Barta's bound for the Heisenberg model on an 8-site fragment of the honeycomb lattice

For 8 spins 1/2, H = Σ Sᵢ·Sⱼ over 7 bonds: 1–2, 2–4, 3–5, 4–5, 4–7, 5–8, 6–7. Bound the lowest energy E with total Sᶻ = 1, and the step from E to the lowest energy with Sᶻ = 2.

Bounds are rounded outwards (lower ones down, upper ones up) unless marked “about”. Errors and the step's range come from the printed bounds.

Rotating the sublattice {2,5,7} by π about z (Marshall) makes every exchange element −1/2, so E ≥ min Hψ/ψ for any ψ > 0 on the 56 configurations with 3 spins down. By Lieb–Mattis the ground state has spin (5 − 3)/2 = 1, so E is its energy. If a counts antiparallel bonds, ψ = 1 has Hψ/ψ = 1.75 − a. As a is at most 7 and averages 7×2×3×5/(8×7) = 15/4, −5.25 ≤ E ≤ −2.000.

Take ψ = tᵃ with t = 1.43. Exchanging an antiparallel bond's spins adds −½t^(the change in a) to the diagonal energy. The worst configuration at each a:
a | configurations | down spins of the worst | Hψ/ψ
7 | 1 | {2,5,7} | −1.75 − ½(2t⁻¹ + 2t⁻² + 2t⁻³ + t⁻⁴) ≥ −3.400
6 | 2 | {2,5,6} | −1.25 − ½(t + 2t⁻¹ + 3t⁻²) ≥ −3.398
5 | 11 | {2,3,7} | −0.75 − ½(t² + 4t⁻¹) ≥ −3.172
4 | 20 | {2,4,5} | −0.25 − ½(t³ + t + 2) ≥ −3.428
3 | 13 | {2,4,7} | 0.25 − ½(t⁴ + 2t) ≥ −3.271
2 | 8 | {1,2,3} | 0.75 − ½(t³ + t²) ≥ −1.735
1 | 1 | {3,5,8} | 1.25 − ½(t⁴) ≥ −0.841
So E ≥ −3.428. Raising t worsens the row a = 4, and lowering it a = 7. Numerically, those values of a hold 17% and 34% of the true state's weight.

For comparison, H is the sum of the stars of 2 and 3 bonds around {2,5,7}, with the minima −(2 + 2)/4 and −(3 + 2)/4, so E ≥ −2×1 − 1.25 = −3.25.

The eigenvector certifies −3.09026 ≤ E ≤ −3.09025. Barta's and Rayleigh's bounds, each optimized, with parameters counted after symmetry and errors relative to that upper end:
  tᵃ (1 parameter): −3.411 (10%) and −2.851 (7.7%)
  a factor per bond and site (8 parameters): −3.135 (1.4%) and −3.064 (0.85%)
  + pairs at distance 2 (12 parameters): −3.123 (1.1%) and −3.0891 (0.037%)
  + all pairs (13 parameters): −3.118 (0.90%) and −3.08956 (0.022%)
Rayleigh's best t is about 1.816, and at its unrounded value Barta's bound is about −7.0.

With 2 spins down, such functions give [−1.969602, −1.969601]. So by them alone the step lies between −1.969602 + 3.08956 = 1.119958 and −1.969601 + 3.118 = 1.148399. That sector's eigenvector certifies [−1.969602, −1.969601], and the two eigenvectors narrow the difference to [1.120648, 1.120659].